Ranking 4 shapes of H₆⁵⁺

Shape I: Sites 1–6 are fixed at (0,0,0), (0,2,2), (1,1,1), (2,2,0), (3,3,1) and (4,4,0), in units of 2.2/√3.
Shape II: Sites 1–6 are fixed at (0,1,2), (1,0,1), (1,2,3), (2,1,0), (3,2,1) and (4,3,0), in units of 2.2/√3.
Shape III: Sites 1–6 are fixed at (0,2,1), (1,1,2), (2,0,1), (3,1,0), (4,2,1) and (5,3,0), in units of 2.2/√3.
Shape IV: Sites 1–6 are fixed at (0,0,1), (1,1,0), (2,2,1), (3,3,0), (4,4,1) and (5,5,0), in units of 2.2/√3.
Each site holds a proton. An electron in ℝ³ has H = −½Δ − Σ Zᵢ/rᵢ in atomic units, Zᵢ being the 6 charges and rᵢ its distances to them. How do I, II, III and IV rank by the ground energy E, and by E + U with the nuclear repulsion U?

Bounds are rounded outwards (lower ones down, upper ones up). Differences and the percentage come from the printed bounds.

First, each one's point group, its repulsion, and the upper bound from an atomic orbital exp(−Zᵢrᵢ) on the best site:
I (C₁): U = 5/2.2 + 5/√(38.72/3) + 1/√(53.24/3) + 2/√(91.96/3) + 1/√38.72 + 1/√(154.88/3) is in [4.56297, 4.56298]. Site 3 feels the potential 3/2.2 + 1/3.59 + 1/5.54 ≈ 1.82, and gives E ≤ −2.26.
II (C₁): U = 5/2.2 + 5/√(38.72/3) + 2/√(53.24/3) + 2/√(91.96/3) + 1/√38.72 is in [4.66118, 4.66119]. Site 4 feels the potential 2/2.2 + 2/3.59 + 1/4.21 ≈ 1.70, and gives E ≤ −2.16.
III (C₁): U = 5/2.2 + 4/√(38.72/3) + 2/√(53.24/3) + 1/√(77.44/3) + 1/√(91.96/3) + 1/√38.72 + 1/6.6 is in [4.55055, 4.55056]. Site 4 is as in II.
IV (C₂h): U = 5/2.2 + 4/√(38.72/3) + 3/√(91.96/3) + 2/√(154.88/3) + 1/√82.28 is in [4.31658, 4.31659]. Site 3 feels the potential 2/2.2 + 2/3.59 + 1/5.54 ≈ 1.65, and gives E ≤ −2.10.

By Lieb's monotonicity theorem, E can't fall if none of the 15 distances shrinks.
E(II) ≤ E(III): sending II's sites 1–6 to III's 2, 3, 1, 4, 5, 6 stretches R₃₅ from 3.59 to 5.08 and R₃₆ from 5.54 to 6.6.
E(III) ≤ E(IV): going from one to the other stretches R₁₄ from 4.21 to 5.54, R₁₅ from 5.08 to 7.19, R₁₆ from 6.6 to 9.07, R₂₅ from 4.21 to 5.54 and R₂₆ from 6.22 to 7.19.

Write E = −k²/2. Relative to −½Δ + k²/2, each k/rᵢ has the eigenvalue 1/n on the nth shell of Sturmians (hydrogen orbitals with exponent k) about its site. Raising these to 1/(N+1) past shell N can only strengthen the attraction, and dropping them only weaken it, so finite matrices enclose E (Birman–Schwinger). The table has these enclosures, and how many of the 6 pairs they order.
N | I | II | III | IV | by E | by E+U | time
2 | [−3.64, −1.39] | [−3.64, −1.39] | [−3.64, −1.37] | [−3.64, −1.31] | 0 | 0 | 0.2 s
4 | [−2.58, −2.06] | [−2.55, −2.07] | [−2.53, −2.01] | [−2.50, −1.86] | 0 | 0 | 0.3 s
6 | [−2.46, −2.31] | [−2.427, −2.327] | [−2.41, −2.27] | [−2.34, −2.13] | 0 | 1 | 1.0 s
8 | [−2.427, −2.385] | [−2.409, −2.375] | [−2.379, −2.341] | [−2.298, −2.236] | 4 | 5 | 5.0 s

N = 8 leaves open I/II in E, and I/III in E + U. The ground state is invariant under its point group, and the same shells give a floor ρ under the second invariant level. So an invariant Gaussian trial function with variance σ² has Temple's E ≥ ⟨H⟩ − σ²/(ρ − ⟨H⟩).
I: 678 functions (42 s) give E ≤ ⟨H⟩ ≤ −2.414220 and σ² ≤ 3.79×10⁻⁵; with ρ = −2.18, E(I) ≥ −2.414220 − 3.79×10⁻⁵/0.23422 ≥ −2.41439.
II: 678 functions (49 s) give E ≤ ⟨H⟩ ≤ −2.396771 and σ² ≤ 4.22×10⁻⁵; with ρ = −2.19, E(II) ≥ −2.396771 − 4.22×10⁻⁵/0.206771 ≥ −2.39698.
III: 678 functions (39 s) give E ≤ ⟨H⟩ ≤ −2.366096 and σ² ≤ 3.04×10⁻⁵; with ρ = −2.17, E(III) ≥ −2.366096 − 3.04×10⁻⁵/0.196096 ≥ −2.36626.

With the best bounds above, the differences in E are II − I in [0.01724, 0.01762], III − II in [0.03051, 0.03089] and IV − III in [0.068, 0.131]. So I < II < III < IV. The widest enclosure is 53% of the least difference between I and IV, 0.11622. Despite a smaller U, I binds the electron better than II. The differences in E + U are I − IV in [0.067, 0.131], III − I in [0.03553, 0.03589] and II − III in [0.07973, 0.08013]. So IV < I < III < II. I beats III although its nuclei repel more.